The saturation field of the spin-(½, 3/2) Ising–Heisenberg cross-coupled ladder with single-ion anisotropy

Each cell n ∈ ℤ has spins aₙ and bₙ of lengths ½ and 3/2 (ħ = 1), and

H = H₀ − h Sᶻ_total, with H₀ = Σₙ [aᶻₙaᶻₙ₊₁ + bᶻₙbᶻₙ₊₁ + aₙ·bₙ − aₙ·bₙ₊₁ − bₙ·aₙ₊₁ − (bᶻₙ)²].

Bracket h_sat, the least h at which the polarized state is a ground state.

Bounds and percentage ranges are rounded outwards (lower ends down, upper ends up), but values after ≈ are rounded to the nearest. Excesses come from the printed numbers.

The polarized state has ⟨H₀⟩ = 1/4 + 9/4 + 3/4 − 2 × 3/4 − 9/4 = −0.5 per cell. A magnon (one spin lowered by a step) of momentum k costs an eigenvalue of h + T, where the Hermitian matrix T has

T_aa = 0.5, T_bb = −0.5, T_ab = √3 (0.5 − cos k).

With u = cos k, det(h + T) = h² − 3u² + 3u − 1. This is (h − 1)(h + 1) at k = 0 and h² − 7 at k = π. Over all k, the largest root in h occurs at k = π. Below it a magnon lowers the energy, so h_sat ≥ h₁ = √7 ≈ 2.64575.

For each spin let ν = s − Sᶻ and β = S⁺/√(2s). Then, summing the quadratic form over sites, H = const + β†(h + T)β + V, with

V = Σₙ [ν(aₙ)ν(aₙ₊₁) + ν(bₙ)ν(bₙ₊₁) + ν(aₙ)ν(bₙ) − ν(aₙ)ν(bₙ₊₁) − ν(bₙ)ν(aₙ₊₁) + (h − 3.5) ν(bₙ)(ν(bₙ) − 1)/3].

Magnons attract through ν(aₙ)ν(bₙ₊₁), ν(bₙ)ν(aₙ₊₁) and ν(bₙ)(ν(bₙ) − 1), so h₁ might not suffice.

N magnons that change H₀ by E prove h_sat ≥ −E/N. A site named twice is lowered twice. Each row below limits the span from the first magnon to the last, in sites ordered a₁, b₁, a₂, …, which cramps the larger N.

N | greatest span | states | momentum | mean span | h_sat ≥ | above h₁?
2 | 48 | 97 | 0 | 21.1 | 2.63509 | no
3 | 24 | 601 | π | 0.7 | 2.73532 | yes
4 | 12 | 668 | 0 | 3.1 | 2.78165 | yes
5 | 8 | 496 | π | 4.8 | 2.74505 | yes
6 | 6 | 269 | 0 | 4.1 | 2.79910 | yes

The six magnons favour b₁b₁b₁b₃b₃b₃ (41%), b₁b₁b₁a₂b₃b₃ (25%) and b₁b₁a₂b₃b₃b₃ (21%), with the rest spread over other configurations. A matrix-product state of bond dimension 16 has ⟨H₀⟩ ≤ −7.071569 and ⟨Sᶻ⟩ ≥ −0.000001 per cell, which gives h_sat ≥ (−0.5 + 7.071569)/(2 + 0.000001) ≥ 3.28578.

From above, H is the sum of the translates of

K = aᶻ₁aᶻ₂ + bᶻ₁bᶻ₂ + (1/2) (a₁·b₁ + a₂·b₂) − a₁·b₂ − b₁·a₂ − (1/2) [(bᶻ₁)² + (bᶻ₂)²] − h[(1/2) (aᶻ₁ + aᶻ₂ + bᶻ₁ + bᶻ₂)],

whose polarized state lies below all its states with 1, 2, 3 and 4 magnons beyond h ≈ 2.646, 2.564, 2.999 and 3.28823 respectively (no larger number needs more than the highest of these), so h_sat ≤ 3.2883. Longer runs of sites, and added terms that cancel between translates, give these upper bounds:

best cluster tried of each length | equal shares | best terms added | excess over 3.28578 | time
a₁…b₂ | 3.2883 | 3.2883 | 0.077% | 0.09 s
a₁…a₃ | 3.591 | 3.28624 | 0.014% | 0.2 s
b₁…a₄ | 4.948 | 3.28594 | 0.0049% | 0.8 s
a₁…a₄ | 4.384 | 3.28584 | 0.0018% | 4 s

So 3.28578 ≤ h_sat ≤ 3.28584, which exceeds h₁ by 24.1 to 24.2%. The lower bound comes from the matrix-product state, and the upper from the row a₁…a₄, by separate certificates that are not printed.

With coupling g on (bᶻₙ)², and 2, 3 and 4 magnons kept within spans of only 32, 16 and 10 sites, which can understate or hide their binding:

g | h₁ | reached at | from 2 to 4 magnons | best upper bound on b₁…a₄
−0.25 | (3 + √133)/4 ≈ 3.6331 | k = π | not needed | 3.6332
−0.5 | (1 + √31)/2 ≈ 3.2839 | k = π | no clear gain | 3.2901
−1.5 | (−1 + 3√3)/2 ≈ 2.0981 | k = π | 2.7058 (N = 4) | 3.2827
−2 | −1 + √7 ≈ 1.6458 | k = π | 2.6652 (N = 4) | 3.2800
−3 | 1 | k = π | 2.6198 (N = 4) | 3.2758